Moment hierarchy for the spin-1 Heisenberg model on a four-coordinated cubic net, J = (1, 0.8)

Spins 1 sit on an infinite four-coordinated cubic net. Its 3D cell has twelve sites (A1 to A12), and A9(1,0,1) is A9 shifted by (1,0,1) cells. Each cell's 24 bonds form two symmetry classes:
class 1, J₁ = 1: A1–A2, A1–A7, A2–A4, A3–A10, A3–A12, A4–A7, A5–A6, A5–A8, A6–A9, A8–A9, A10–A11, A11–A12 (making squares)
class 2, J₂ = 0.8: A1–A3, A1–A9(1,0,1), A2–A5, A2–A12, A3–A9(0,0,1), A4–A6, A4–A10(1,1,0), A5–A12(0,1,0), A6–A10(0,0,−1), A7–A8(1,0,1), A7–A11(1,1,0), A8–A11(0,1,0) (making chains)
H = Σ J Sᵢ·Sⱼ counts each bond once, with ħ = 1. Bound the ground-state energy per site, e.

Bounds and proved ranges are rounded outwards (lower ends down, upper ends up), and a tiny safety margin can shift even round values. Gaps and percentages come from the printed numbers.

Let c₁, c₂ be the means of ⟨S·S⟩ over each class. Then e = c₁ + 0.8 c₂. Squares give a first bound. Their four-spin terms cancel by S×S = iS, and an unbonded pair is given its extreme S·S.
Let S be A1's spin, and L₁ the sum over A2, A7 and L₂ the sum over A3, A9(1,0,1). For U = −4.46 S − L₁ − 0.78 L₂ + iS×(L₁ + 0.78 L₂) and V = 4.46 + S·(L₁ + 0.78 L₂),
  0 ≤ U†·U + V² = 59.6748 + 23.76 S·L₁ + 19.0476 S·L₂ + 3L₁² + 4.68 L₁·L₂ + 1.8252 L₂².
On average S·L₁ = 2c₁, S·L₂ = 2c₂, L₁² ≤ 6, L₁·L₂ ≤ 4 and L₂² ≤ 6, so 47.52 c₁ + 38.0952 c₂ ≥ −107.346.
Multiplying by 0.021 gives e ≥ −2.25427 + R, with the remainder R = 0.00208 c₁ + 0.0000008 c₂. Since c₁ ≥ −2 and c₂ ≥ −2, R ≥ −0.00417. So e ≥ −2.2585.

Any state bounds e from above. These repeat a unit along the given cell vectors, perhaps with commuting or disjoint gates on top, so that interval arithmetic can evaluate them on the infinite lattice.
optimized unit | repeated by | e ≤
24 unentangled spins | (1,1,2) (1,0,0) (0,1,0) | −1.5349
24 spins with 48 commuting gates exp(−iθSᶻSᶻ), one a bond, in local axes | (1,1,2) (1,0,0) (0,1,0) | −1.8025
three 8-site clusters | (1,1,2) (1,0,0) (0,1,0) | −1.7954
three 8-site clusters joined by six 3-site and three 2-site gates | (1,1,2) (1,0,0) (0,1,0) | −1.8632

The matrix ⟨P†Q⟩ over any list of operators is positive semidefinite in every state. A ground state averaged over symmetries keeps its energy, so entries can be equated under translations and 24 point operations, and many vanish or coincide by spin symmetries and time reversal. Optimizing over the remaining entries, or moments, is a semidefinite program, whose dual certificate is verified in interval arithmetic. The list is centred on A1, with 1 included, and reach is the sum of an operator's sites' distances from the centre, in bonds. For example, with A1, A2, A3 as sites 0 to 2, the matrix's real part, summed over components, includes
P \ Q | S₀ | S₁ | S₂ | iS₀×S₁ | iS₀×S₂
S₀ | 2 | c₁ | c₂ | −c₁ | −c₂
S₁ | c₁ | 2 | ⟨S₁·S₂⟩ | c₁ | 0
S₂ | c₂ | ⟨S₁·S₂⟩ | 2 | 0 | c₂
iS₀×S₁ | −c₁ | c₁ | 0 | 4 − c₁ − ⟨(S₀·S₁)²⟩ | 2⟨S₁·S₂⟩ − Re⟨(S₀·S₁)(S₀·S₂)⟩
iS₀×S₂ | −c₂ | 0 | c₂ | 2⟨S₁·S₂⟩ − Re⟨(S₀·S₁)(S₀·S₂)⟩ | 4 − c₂ − ⟨(S₀·S₂)²⟩

rung | operators added (how many) | moments | e ≥ | relative gap to −1.8632 | uncertified c₁, c₂ | seconds
1 | Sᵢ to reach 1 (5) | 6 | −3.6001 | 93% | −2.00, −2.00 | <0.1
2 | Sᵢ to reach 4 (68) | 180 | −3.3857 | 82% | −2.00, −1.73 | <0.1
3 | Sᵢ·Sⱼ on bonds to reach 3 (16) | 218 | −3.3857 | 82% | −2.00, −1.73 | <0.1
4 | Sᵢ×Sⱼ on bonds to reach 5 (40) | 478 | −2.0955 | 12% | −1.27, −1.03 | 0.3
5 | rank-2 SᵢSⱼ on bonds to reach 3 (16) | 478 | −2.0955 | 12% | −1.27, −1.03 | 0.2
6 | products of spins two steps apart to reach 2 (45) | 880 | −2.0684 | 11% | −1.26, −1.02 | 0.6
7 | three-spin products to reach 2 (24) | 1293 | −2.0640 | 11% | −1.26, −1.01 | 1
8 | Sᵢ to reach 5 (130); Sᵢ·Sⱼ on bonds to reach 5 (40); Sᵢ×Sⱼ on bonds to reach 8 (94); rank-2 SᵢSⱼ on bonds to reach 5 (40); three-spin products to reach 4 (84) | 4261 | −2.0477 | 9.9% | −1.25, −1.00 | 43
Rank 2 is the symmetric traceless part of the tensor product, and pairs two steps apart get all three products. Three-spin products live on connected triples, as Sᵢ(Sⱼ·Sₖ) and Sᵢ·(Sⱼ×Sₖ). The levels of a two-arm star require 2c₁ ≥ −3, but rungs 1, 2 and 3 have −4.00, −4.00 and −4.00. Rung 4 has −2.54.

Starting from rung 7's −2.0640, each group of operators is either dropped or extended by one shell, and the extensions' gains were used to choose rung 8:
operators | e ≥ if dropped | next reach (how many) | moments | e ≥ if extended
Sᵢ | −2.2298 | 5 (130) | 2026 | −2.0570
Sᵢ·Sⱼ on bonds | −2.0827 | 5 (40) | 1485 | −2.0636
Sᵢ×Sⱼ on bonds | −2.1539 | 7 (88) | 2185 | −2.0570
rank-2 SᵢSⱼ on bonds | −2.0640 | 5 (40) | 1485 | −2.0640
products of spins two steps apart | −2.0812 | 4 (153) | 2389 | −2.0615
three-spin products | −2.0684 | 3 (72) | 1927 | −2.0592
Dropping Sᵢ costs most, 0.1658 or 83% of that rung's gap.

Rung 8 raises the −2.2585 worked out above to −2.0477, with a separate certificate that isn't printed. So −2.0477 ≤ e ≤ −1.8632, which is 0.3283 to 0.5128 below the unentangled state's −1.5349. Diagonalizing 12 sites with periods (1,0,0) (0,1,0) (0,0,1) gives an uncertified −1.6651, which the upper bound rules out for the infinite lattice. Minimizing and maximizing a mean under rung 7 and e ≤ −1.8632 bounds it too.
symmetry-averaged mean | rung 8, uncertified | best trial state | proved range
c₁ | −1.249 | −1.260 | −1.452 to −0.828
c₂ | −0.998 | −0.755 | −1.293 to −0.514
S·S on A1–A4 (2 steps) | 0.924 | not run | ≥ 0.323
S·S on A1–A12 (2 steps) | 0.785 | not run | 0.404 to 0.928
S·S on A1–A6 (3 steps) | −0.712 | not run | −1.088 to 0.001
S·S on A1–A5(0,−1,0) (3 steps) | −0.414 | not run | −0.736 to 0.219
S·S on A1–A8(0,−1,0) (4 steps) | 0.396 | not run | not run

At other values of the spin S, rung 7 and a state with commuting gates, its repeating unit and angles chosen afresh for each row, give these bounds, beside the rung's uncertified means, all divided by S²:
S | e/S² ≥ | e/S² ≤ | relative gap | c₁ | c₂ | S·S on A1–A4
1/2 | −2.4794 | −2.1022 | 18% | −1.57 | −1.14 | 0.89
3/2 | −1.9331 | −1.7094 | 13% | −1.16 | −0.96 | 0.95
2 | −1.8699 | −1.6641 | 12% | −1.12 | −0.94 | 0.97
5/2 | −1.8328 | −1.6373 | 12% | −1.09 | −0.92 | 0.97
3 | −1.8084 | −1.6196 | 12% | −1.08 | −0.91 | 0.98